Casimir bounds for spins 1 on a trivalent cage of 5 quadrilaterals, 2 pentagons and 3 hexagons

All 16 sites have spin s = 1. H = Σ J Sᵢ·Sⱼ over 24 bonds:
J = 1 on the path 1–2–…–16, 1–4, 1–10, 2–12, 3–13, 5–8, 6–14, 7–15, 9–16, 11–16
Bound E₀, the lowest of its 4.3×10⁷ energies, by splitting H into solvable pieces.

Bounds are rounded outwards (lower ones down, upper ones up). Gaps, the slack and its shares come from the printed numbers.

If H is a sum of pieces, E₀ is at least the sum of their lowest eigenvalues. S(A) sums the spins on the sites A, so S(A)² = Σ s(s+1) + 2Σ Sᵢ·Sⱼ. Two such spins of sizes a and b, coupled to c (written a ⊗ b → c), have S(A)·S(B) = [c(c+1) − a(a+1) − b(b+1)]/2. Images are under the 4 symmetries generated by (1 12)(4 13)(5 14)(8 15)(9 16)(10 11) and (1 8)(2 7)(3 6)(4 5)(9 10)(11 16)(12 15)(13 14).

Minimizing each bond, E₀ ≥ −24×1×(1 + 1) = −48. That would need S₁·S(2,4,10) = −3×2 = −6, below its minimum −4.

A star is a site with some of its neighbours. A linear program shares the couplings among stars:
  0.5 S₁·S(2,4,10) ≥ −0.5×1×(3 + 1) = −2; likewise S₈·S(5,7,9), S₁₂·S(2,11,13) and S₁₅·S(7,14,16)
  0.5 S₂·S(1,3,12) ≥ −0.5×1×(3 + 1) = −2; likewise S₇·S(6,8,15)
  0.5 S₃·S(2,4,13) ≥ −0.5×1×(3 + 1) = −2; likewise S₆·S(5,7,14)
  0.5 S₄·S(1,3,5) ≥ −0.5×1×(3 + 1) = −2; likewise S₅·S(4,6,8), S₁₃·S(3,12,14) and S₁₄·S(6,13,15)
  0.5 S₉·S(8,10,16) ≥ −0.5×1×(3 + 1) = −2; likewise S₁₀·S(1,9,11), S₁₁·S(10,12,16) and S₁₆·S(9,11,15)
Pairs in several pieces get their full J: 2×0.5 = 1 on 1–2, 1–4, 1–10, 2–3, 3–4, 4–5, 9–10, 9–16 (and pairs equivalent by symmetry). So E₀ ≥ −4×2 − 2×2 − 2×2 − 4×2 − 4×2 = −32. Bicliques such as S(1,3)·S(2,4) gain nothing.

Any state's mean energy bounds E₀ from above. A collinear state with 2, 4, 6, 8, 9, 11, 13, 15 down frustrates 1–10, 8–9 and gives −22×1 + 2×1 = −20. In a coupled state Sᵢ acts as gᵢS(A) (projection theorem), with g = 1 at first. Joining A to B adds the energy K times the product S(A)·S(B), where K = Σ J gᵢgⱼ over the bonds between them:
  Align S(1,3,12) to 3: g = 1/3.
  Align S(6,8,15) to 3: g = 1/3.
  Align S(9,11) to 2: g = 1/2.
  Align S(10,16) to 2: g = 1/2.
  S(6,8,15) with S₇, 3 ⊗ 1 → 2: product (6 − 12 − 2)/2 = −4, K = 3×1×(1/3) = 1, energy −4; g scales by (12 − 4)/6 = 4/3 and −1/3.
  S(6,7,8,15) with S₁₃, 2 ⊗ 1 → 3: product (12 − 6 − 2)/2 = 2, K = 0, energy 0; g scales by (6 + 2)/12 = 2/3 and 1/3.
  S(6,7,8,13,15) with S₁₄, 3 ⊗ 1 → 2: product (6 − 12 − 2)/2 = −4, K = 2×1×(8/27) + 1×(1/3) = 25/27, energy −100/27; g scales by (12 − 4)/6 = 4/3 and −1/3.
  S₄ with S(6,7,8,13,14,15), 1 ⊗ 2 → 3: product (12 − 2 − 6)/2 = 2, K = 0, energy 0; g scales by (2 + 2)/12 = 1/3 and 2/3.
  S(4,6,7,8,13,14,15) with S₅, 3 ⊗ 1 → 2: product (6 − 12 − 2)/2 = −4, K = 1×(1/3) + 2×1×(64/243) = 209/243, energy −836/243; g scales by (12 − 4)/6 = 4/3 and −1/3.
  S(1,3,12) with S₂, 3 ⊗ 1 → 2: product (6 − 12 − 2)/2 = −4, K = 3×1×(1/3) = 1, energy −4; g scales by (12 − 4)/6 = 4/3 and −1/3.
  S(9,11) with S(10,16), 2 ⊗ 2 → 0: product (0 − 6 − 6)/2 = −6, K = 4×1×(1/2)×(1/2) = 1, energy −6.
  S(1,2,3,12) with S(4…8,13,14,15), 2 ⊗ 2 → 0: product (0 − 6 − 6)/2 = −6, K = 2×1×(4/9)×(4/9) + 2×1×(32/81)×(4/9) = 544/729, energy −1088/243.
So E₀ ≤ −2×4 − 100/27 − 836/243 − 6 − 1088/243 = −6226/243, with S = 0.

method | certified E₀ | relative gap to −28.368
24 bonds | ≥ −48.000 | 69%
+ 64 stars | ≥ −32.000 | 13%
+ 5 bicliques | ≥ −32.000 | 13%
+ mixtures of S(A)², S(B)², S(A)·S(B) on pairs, ≤ 6 connected sites, stars or bicliques (0.6 s) | ≥ −31.528 | 11%
SDP, ⟨O†O⟩ ≥ 0 for O linear in the spins (37 moments, <0.1 s) | ≥ −43.605 | 54%
SDP, O quadratic (1931 moments, 6 s) | ≥ −29.091 | 2.5%
collinear | ≤ −20.000 | 29%
coupled | ≤ −25.621 | 9.7%
matrix-product state (80 multiplets kept, S = 0, 2 s) | ≤ −28.368 | 0

Uncertified ⟨Sᵢ·Sⱼ⟩, averaged over images, in the matrix-product state (coupled state in brackets): −1.169 (−1.333) on 1–2, −1.291 (−1.119) on 1–4, −0.951 (0.000) on 1–10, −1.311 (−1.333) on 2–3, −1.222 (−1.119) on 3–4, −1.191 (−1.333) on 4–5, −1.397 (−1.500) on 9–10, −1.019 (−1.500) on 9–16. The last split's slack, −28.368 + 32 = 3.632, divides among its pieces by how far their means in that state (from unrounded correlations) exceed their minima:
piece | mean | minimum | share with images
0.5 S₉·S(8,10,16) | −1.683 | −2 | 35%
0.5 S₁·S(2,4,10) | −1.706 | −2 | 32%
0.5 S₄·S(1,3,5) | −1.852 | −2 | 16%
0.5 S₂·S(1,3,12) | −1.825 | −2 | 10%
0.5 S₃·S(2,4,13) | −1.88 | −2 | 7%